How the window between the bounds grows with the basis: disulfane with its S1–S2 bond stretched to 3.55 Å

Disulfane (H₂S₂, SMILES SS, with its heavy atoms numbered from the left), with its S1–S2 bond stretched from 2.04 to 3.55 Å. Its nuclei are fixed at these points, in Å:
S1 0.122 1.771 0.052
S2 −0.122 −1.771 0.052
H3 −0.848 2.028 −0.836
H4 0.848 −2.028 −0.836
We keep 14 electrons in the localized RHF orbitals of each of several basis sets, and freeze 20 core electrons.

In each case H is the Hamiltonian in those orbitals, defined by its integrals rounded to doubles, and E₀ is its lowest singlet energy, in that finite basis and not the continuum. Energies are in millihartree, measured from that case's Hartree–Fock energy as printed. Hartree–Fock means the solution that our iterations reach, which need not be the lowest. Bounds are proved, rounding errors included, and other numbers are only computed. The bounds are rounded outwards, and the windows between them come from the printed numbers, as do percentages. A solve can stop short of its optimum, usually by under 0.1 millihartree, so two solves of the same program can differ slightly.

A lower bound L comes from a semidefinite program that writes H − L as a sum of squares, plus terms that vanish at this electron number and spin. The P, Q and G conditions supply the squares O†O in which O is a sum of terms a_p a_q (P), of terms a†_p a†_q (Q), or of terms a†_p a_q and a constant (G). The T2′ condition supplies (C + u)†(C + u) + (C + v)(C + v)†, whose three-body parts cancel. Here C is a sum of cubic terms a†_p a_q a_r, and u and v are sums of single annihilators. We use the doublet part of T2′, in which C has spin ½ and is a sum of terms E_pq a_r, where E_pq = a†_p↑ a_q↑ + a†_p↓ a_q↓. The dual program minimizes the energy over one- and two-electron density matrices that give the vanishing terms a zero mean and no allowed square a negative one. No real state need have these relaxed density matrices. A square's mean is a quadratic form in its coefficients, so each condition says that this form's matrix has no negative eigenvalue. To write it, we normal-order the terms with respect to Hartree–Fock, and count distinct products of spin-orbital operators as orthonormal.

In the tables of lower bounds, each row adds its own conditions to P, Q and G. Some rows restrict the index triples pqr of C, but not u and v. Occupied means filled in Hartree–Fock, and outer orbitals are the empty ones beyond the valence shells. Before the bound comes the lowest eigenvalue of the added matrix at the relaxed density matrices of P, Q and G, in thousandths. A negative eigenvalue is a violation, and any above −0.05 is shown as 0.

Upper bounds come from selected-CI trial states of up to about 2 million determinants. For each state we try two or more choices of orbitals and starting point, suggested by a rough solve with T2′ in full, and keep the most promising. The number in brackets after each upper bound is the state's second-order perturbation correction, which estimates how far the bound is from the truth, unless the search has missed a lower state. Where a second-order correction has too many terms to sum, we estimate it from a random sample of them. After the rough solve, each solve starts near the trial state's density matrices or from an earlier solution, so a relaxed value that hardly affects the lower bound can stay too close to the trial state's. To gauge the correlation, we look at some of the strongest pair excitations, which move both electrons of a filled orbital i to an empty one a. Each couples to Hartree–Fock by K = (ia|ia) and lies Δ above it, so mixing in that one alone changes the energy by Δ/2 − √(Δ²/4 + K²).

STO-3G has 10 orbitals. They are 7 filled and 3 empty valence, and the Hartree–Fock energy is −787.25169 hartree.
Pair excitations: σ(S1–S2) → σ*(S1–S2) has K = 198 and Δ = 73, which give −164.8; σ(S1–H3) → σ*(S1–H3) has K = 149 and Δ = 1442, which give −15.2.
The trial state has 0.920 electrons in the empty orbitals, and gives E₀ ≤ −214.40 (0.00).
conditions | T2′ triples | lowest eigenvalue | E₀ ≥ | window | electrons in empty orbitals
P, Q and G alone | 0 | – | −219.36 | 4.96 | 0.944
T2′ with a repeated index | 280 | −5.9 | −217.09 | 2.69 | 0.952
T2′ with p empty and q and r occupied, or the reverse | 210 | −2.9 | −218.02 | 3.62 | 1.165
T2′ with q and r occupied | 490 | −3.3 | −217.56 | 3.16 | 0.973
T2′ with q or r occupied | 910 | −10.2 | −214.81 | 0.41 | 0.955
T2′ in full | 1000 | −13.4 | −214.52 | 0.12 | 0.924

6-31G has 20 orbitals. They are 7 filled, 3 empty valence and 10 outer, and the Hartree–Fock energy is −795.97944 hartree.
Pair excitations: σ(S1–S2) → σ*(S1–S2) has K = 144 and Δ = 130, which give −93.0; σ(S2–H4) → σ*(S2–H4) has K = 142 and Δ = 1373, which give −14.5.
The trial state has 0.760 electrons in the empty orbitals, and gives E₀ ≤ −206.26 (−0.07).
conditions | T2′ triples | lowest eigenvalue | E₀ ≥ | window | electrons in empty orbitals
P, Q and G alone | 0 | – | −243.48 | 37.22 | 1.105
T2′ with a repeated index | 1160 | −10.6 | −236.64 | 30.38 | 1.062
T2′ with p empty and q and r occupied, or the reverse | 1820 | −8.9 | −238.52 | 32.26 | 1.289
T2′ with q and r occupied | 980 | −8.9 | −236.86 | 30.60 | 1.144
T2′ with q or r occupied | 4620 | −15.2 | −214.78 | 8.52 | 0.996
T2′ in full | 8000 | −24.4 | −208.10 | 1.84 | 0.823

6-31+G has 28 orbitals. They are 7 filled, 3 empty valence and 18 outer, and the Hartree–Fock energy is −795.98145 hartree.
Pair excitations: σ(S1–S2) → σ*(S1–S2) has K = 143 and Δ = 131, which give −91.8; σ(S2–H4) → σ*(S2–H4) has K = 142 and Δ = 1375, which give −14.5.
The trial state has 0.759 electrons in the empty orbitals, and gives E₀ ≤ −208.38 (−0.33).
conditions | T2′ triples | lowest eigenvalue | E₀ ≥ | window | electrons in empty orbitals
P, Q and G alone | 0 | – | −246.85 | 38.47 | 1.105
T2′ with a repeated index | 2296 | −10.5 | −240.62 | 32.24 | 1.067
T2′ with p empty and q and r occupied, or the reverse | 4116 | −9.0 | −241.97 | 33.59 | 1.284
T2′ with q and r occupied | 1372 | −9.1 | −240.27 | 31.89 | 1.148
T2′ with q or r occupied | 9604 | −15.2 | −217.76 | 9.38 | 1.008
T2′ in full | 21952 | −24.9 | −210.58 | 2.20 | 0.831

6-31G* has 30 orbitals. They are 7 filled, 3 empty valence and 20 outer, and the Hartree–Fock energy is −796.02094 hartree.
Pair excitations: σ(S1–S2) → σ*(S1–S2) has K = 143 and Δ = 134, which give −90.9; σ(S1–H3) → σ*(S1–H3) has K = 135 and Δ = 1393, which give −13.0.
The trial state has 0.870 electrons in the empty orbitals, and gives E₀ ≤ −348.03 (−2.6).
conditions | T2′ triples | lowest eigenvalue | E₀ ≥ | window | electrons in empty orbitals
P, Q and G alone | 0 | – | −452.77 | 104.74 | 1.452
T2′ with a repeated index | 2640 | −15.3 | −443.32 | 95.29 | 1.399
T2′ with p empty and q and r occupied, or the reverse | 4830 | −16.6 | −443.74 | 95.71 | 1.658
T2′ with q and r occupied | 1470 | −11.3 | −440.06 | 92.03 | 1.603
T2′ with q or r occupied | 11130 | −21.9 | −383.14 | 35.11 | 1.460
T2′ in full | 27000 | −43.0 | −357.72 | 9.69 | 1.123

cc-pVDZ has 36 orbitals. They are 7 filled, 3 empty valence and 26 outer, and the Hartree–Fock energy is −796.07209 hartree.
Pair excitations: σ(S1–S2) → σ*(S1–S2) has K = 144 and Δ = 136, which give −91.2; σ(S1–H3) → σ*(S1–H3) has K = 130 and Δ = 1377, which give −12.2.
The trial state has 0.890 electrons in the empty orbitals, and gives E₀ ≤ −379.92 (−4.5).
conditions | T2′ triples | lowest eigenvalue | E₀ ≥ | window | electrons in empty orbitals
P, Q and G alone | 0 | – | −493.34 | 113.42 | 1.517
T2′ with a repeated index | 3816 | −17.0 | −483.21 | 103.29 | 1.469
T2′ with p empty and q and r occupied, or the reverse | 7308 | −17.0 | −485.18 | 105.26 | 1.696
T2′ with q and r occupied | 1764 | −10.4 | −481.42 | 101.50 | 1.648
T2′ with q or r occupied | 16380 | −23.5 | −421.42 | 41.50 | 1.517
T2′ in full | 46656 | −46.0 | −392.61 | 12.69 | 1.193

6-311G has 38 orbitals. They are 7 filled, 3 empty valence and 28 outer, and the Hartree–Fock energy is −796.03018 hartree.
Pair excitations: σ(S1–S2) → σ*(S1–S2) has K = 143 and Δ = 130, which give −92.1; σ(S1–H3) → σ*(S1–H3) has K = 141 and Δ = 1371, which give −14.4.
The trial state has 0.763 electrons in the empty orbitals, and gives E₀ ≤ −219.88 (−0.72).
conditions | T2′ triples | lowest eigenvalue | E₀ ≥ | window | electrons in empty orbitals
P, Q and G alone | 0 | – | −260.62 | 40.74 | 1.122
T2′ with a repeated index | 4256 | −10.1 | −254.67 | 34.79 | 1.086
T2′ with p empty and q and r occupied, or the reverse | 8246 | −8.9 | −255.83 | 35.95 | 1.305
T2′ with q and r occupied | 1862 | −9.1 | −254.15 | 34.27 | 1.169
T2′ with q or r occupied | 18354 | −14.6 | −230.74 | 10.86 | 1.025
T2′ in full | 54872 | −24.9 | −222.55 | 2.67 | 0.828

Last, some of the windows as shares of the correlation energy, which we estimate as the trial energy plus its second-order correction. The Hartree–Fock solution that we measure it from is the one that our iterations reach, and need not be the lowest.
basis | electrons | orbitals | correlation energy | P, Q and G alone | T2′ with q and r occupied | T2′ in full
STO-3G | 14 | 10 | −214.40 | 2.3% | 1.5% | 0.1%
6-31G | 14 | 20 | −206.33 | 18% | 15% | 0.9%
6-31+G | 14 | 28 | −208.71 | 18% | 15% | 1.1%
6-31G* | 14 | 30 | −350.63 | 30% | 26% | 2.8%
cc-pVDZ | 14 | 36 | −384.42 | 30% | 26% | 3.3%
6-311G | 14 | 38 | −220.60 | 18% | 16% | 1.2%
By that estimate, most of the narrowest window is due to the lower bound in every case.